Local energies of the spin-½ XXZ chain with a field along z

Each site n ∈ ℤ has a spin Sₙ of length ½ (ħ = 1), and

H = Σₙ [−(SˣₙSˣₙ₊₁ + SʸₙSʸₙ₊₁) − 0.5 SᶻₙSᶻₙ₊₁ − 0.25 Sᶻₙ].

Bound the ground-state energy per site, e, by Barta's inequality with Jastrow functions.

Bounds are rounded outwards (lower ones down, upper ones and ⟨H⟩ up), but a fraction's decimal after ≈ is rounded to the nearest. Gaps come from the printed bounds.

No off-diagonal element in the z basis is positive. The ground state is then nonnegative, so for any ψ > 0, e is an average of the local energy Hψ/ψ per site over configurations, and at least its minimum.

For ψ = 1 the local energy is −0.25 on the repeated pattern ↑, 0 on ↓, −0.375 on ↑↓, −1/3 on ↑↑↓ and −0.3125 on ↑↑↑↓, and a search of all patterns finds nothing lower than −0.375.

For ψ = Πₙ u^(2 SᶻₙSᶻₙ₊₁), lowering Sᶻₙ and raising Sᶻₙ₊₁ multiplies ψ by u^(−2Sᶻₙ₋₁ + 2Sᶻₙ₊₂) (with the values before the move).

pattern | local energy | at u = 9/10
↑ | −0.25 | −0.2500
↓ | 0 | 0.0000
↑↓ | 0.125 − 0.5u² | −0.2800
↑↑↓ | −1/3 | −0.3333
↑↑↑↓ | −0.3125 | −0.3125
↑↑↓↓ | −0.25u⁻² | −0.3086

Each piece of the local energy depends on at most four consecutive spins, so a configuration is a path through overlapping words, and the lowest is a cycle. The table shows a few, including the lowest from a search of them all, the pattern ↑↑↓, so e ≥ −1/3 ≈ −0.3333.

For ψ = Πₙ u^(2 SᶻₙSᶻₙ₊₁) v^(2 SᶻₙSᶻₙ₊₂), lowering Sᶻₙ and raising Sᶻₙ₊₁ multiplies ψ by u^(−2Sᶻₙ₋₁ + 2Sᶻₙ₊₂) v^(−2Sᶻₙ₋₂ + 2Sᶻₙ₋₁ − 2Sᶻₙ₊₂ + 2Sᶻₙ₊₃).

pattern | local energy | at u = 17/20, v = 24/25
↑ | −0.25 | −0.2500
↓ | 0 | 0.0000
↑↓ | 0.125 − 0.5u²v⁻⁴ | −0.3003
↑↑↓ | −(1/3)v² | −0.3072
↑↑↑↓ | −0.3125 | −0.3125

With words of six spins, the search finds no cycle below the pattern ↑↑↑↓, so e ≥ −0.3125.

A matrix-product state of bond dimension 32 gives e ≤ −0.2978. Each row below optimizes one factor for every product of z components of its type, but for the conserved total, whose factor affects only ⟨H⟩ and is tuned for that. The factors printed above were simplified, so a row of the same type can do better. A gap is the distance to −0.2978 as a fraction of |e| ≈ 0.2978.

products | factors | e ≥ | gap | some lowest patterns | ⟨H⟩ in ψ | time without ⟨H⟩
pairs, distance ≤ 1 | 1 | −1/3 | 12% | ↑↓, ↑↑↓ | −0.284 | 0.01 s
pairs, distance ≤ 2 | 2 | −0.3125 | 4.9% | ↑↑↑↓ | −0.2897 | 0.02 s
pairs, distance ≤ 3 | 3 | −0.3062 | 2.8% | ↑↑↓, ↑↑↑↓↓, ↑↑↓↑↓ | −0.2922 | 0.02 s
pairs, distance ≤ 4 | 4 | −0.3062 | 2.8% | ↑↑↓, ↑↑↑↓↓, ↑↑↓↑↓ | −0.2922 | 0.02 s
pairs, distance ≤ 5 | 5 | −0.3034 | 1.9% | ↑↑↑↑↑↓↓, ↑↑↑↑↓↑↓, ↑↑↑↓↑↑↓ | −0.2945 | 0.06 s
pairs, distance ≤ 6 | 6 | −0.3015 | 1.2% | ↑↑↓, ↑↑↑↑↓↑↑↓↓, ↑↑↑↑↓↑↓↑↓ | not computed | 0.2 s
degree ≤ 4, distance ≤ 4 | 14 | −0.3062 | 2.8% | ↑↓, ↑↑↓, ↑↑↓↑↓ | −0.287 | 0.1 s
degree ≤ 4, distance ≤ 5 | 25 | −0.3034 | 1.9% | ↑↑↑↑↑↓↓, ↑↑↑↑↓↑↓, ↑↑↑↓↑↑↓ | −0.2918 | 1 s

So local energies and that state give −0.3015 ≤ e ≤ −0.2978. The lower bound comes from the optimized factors of the row “pairs, distance ≤ 6”, by a separate certificate that is not printed. For comparison, locally translation-invariant density matrices on seven spins give e ≥ −0.3034 (0.2 s), a gap of 0.0056, which is 1.5 times wider than the 0.0037 of local energies.